Local energies of the spin-1 XYZ chain with a field along x

Each site n ∈ ℤ has a spin Sₙ of length 1 (ħ = 1), and

H = Σₙ [SˣₙSˣₙ₊₁ + 0.75 SʸₙSʸₙ₊₁ + 0.8 SᶻₙSᶻₙ₊₁ − 3 Sˣₙ].

Bound the ground-state energy per site, e, by Barta's inequality with Jastrow functions.

Bounds are rounded outwards (lower ones down, upper ones up), but a fraction's decimal after ≈ is rounded to the nearest. Gaps come from the printed bounds.

No pattern of turns by π about z, repeating every one or two sites, makes all off-diagonal elements negative. So replace each by minus its size, which gives an energy e′ ≤ e. The gaps below include e − e′. The ground state is then nonnegative, so for any ψ > 0, e′ is an average of the local energy Hψ/ψ per site over configurations, and at least its minimum. For spins of length s and z component m, put ψ = φ Π √binomial(2s, s + m). A step from m to m ± 1 then contributes s ∓ m in place of a square root. In patterns, +, 0 and − are m = 1, 0 and −1.

For φ = 1 the local energy is −2.45 on the repeated pattern +, −4 on 0, −5.55 on +−, −209/60 on ++0, −271/60 on ++− and −4.775 on +0+−, and a search of all patterns finds nothing lower than −5.55.

For φ = Πₙ u^((Sᶻₙ)²), lowering Sᶻₙ and lowering Sᶻₙ₊₁ multiplies φ by u^(−2Sᶻₙ − 2Sᶻₙ₊₁ + 2); lowering Sᶻₙ and raising Sᶻₙ₊₁, by u^(−2Sᶻₙ + 2Sᶻₙ₊₁ + 2); lowering Sᶻₙ, by u^(−2Sᶻₙ + 1) (with the values before the move).

pattern | local energy | at u = 8/7
+ | 0.8 − 0.25u⁻² − 3u⁻¹ | −2.0164
0 | −3u − u² | −4.7347
+0 | −1 − 1.5(u⁻¹ + u) | −4.0268
+− | −0.8 − 1.75u⁻² − 3u⁻¹ | −4.7648
+0+− | −0.9 − 0.875u⁻² − 2.25u⁻¹ − 0.75u | −4.3958

Each piece of the local energy depends on at most two consecutive spins, so a configuration is a path through overlapping words, and the lowest is a cycle. The table shows a few, including the lowest from a search of them all, the pattern +−, so e ≥ −6099/1280 ≈ −4.7648.

For φ = Πₙ u^(SᶻₙSᶻₙ₊₁), lowering Sᶻₙ and lowering Sᶻₙ₊₁ multiplies φ by u^(−Sᶻₙ₋₁ − Sᶻₙ − Sᶻₙ₊₁ − Sᶻₙ₊₂ + 1); lowering Sᶻₙ and raising Sᶻₙ₊₁, by u^(−Sᶻₙ₋₁ + Sᶻₙ − Sᶻₙ₊₁ + Sᶻₙ₊₂ − 1); lowering Sᶻₙ, by u^(−Sᶻₙ₋₁ − Sᶻₙ₊₁).

pattern | local energy | at u = 6/7
+ | 0.8 − 0.25u⁻³ − 3u⁻² | −3.6803
0 | −3 − 0.875u⁻¹ − 0.125u | −4.1280
+0 | −1.5 − 0.75(u⁻² + u²) − 0.125u⁻¹ − 0.875u | −3.9677
+− | −0.8 − 3u² − 1.75u³ | −4.1061
+0− | −1.85 − (31/12)u − (1/12)u² | −4.1255

With words of four spins, the search finds no cycle below the pattern 0, so e ≥ −1387/336 ≈ −4.1280.

A matrix-product state of bond dimension 32 gives e ≤ −2.099. Each row below optimizes one factor for every product of z components of its type and of even degree. The factors printed above were simplified, so a row of the same type can do better. A gap is the distance to −2.099 as a fraction of |e| ≈ 2.099.

products | factors | e ≥ | gap | some lowest patterns | time
one site | 1 | −4.751 | 126% | 0, +− | 0.01 s
pairs, distance ≤ 1 | 2 | −4.1273 | 97% | 0, +−0, ++−− | 0.04 s
pairs, distance ≤ 2 | 3 | −4.095 | 95% | 0, +−, ++−− | 0.02 s
pairs, distance ≤ 3 | 4 | −4.085 | 95% | +, 0, +− | 0.08 s
pairs, distance ≤ 4 | 5 | −4.083 | 95% | +, 0, +− | 0.7 s
degree ≤ 4, distance ≤ 2 | 8 | −4.080 | 94% | +, 0, +− | 0.04 s
degree ≤ 4, distance ≤ 3 | 17 | −4.069 | 94% | +, +−+−0, +++−−− | 0.4 s

So local energies and that state give −4.069 ≤ e ≤ −2.099. The lower bound comes from the optimized factors of the row “degree ≤ 4, distance ≤ 3”, by a separate certificate that is not printed. For comparison, locally translation-invariant density matrices on four spins give e ≥ −2.138 (0.1 s), a gap of 0.039, which is 51 times narrower than the 1.970 of local energies. Altogether, with those density matrices, −2.138 ≤ e ≤ −2.099.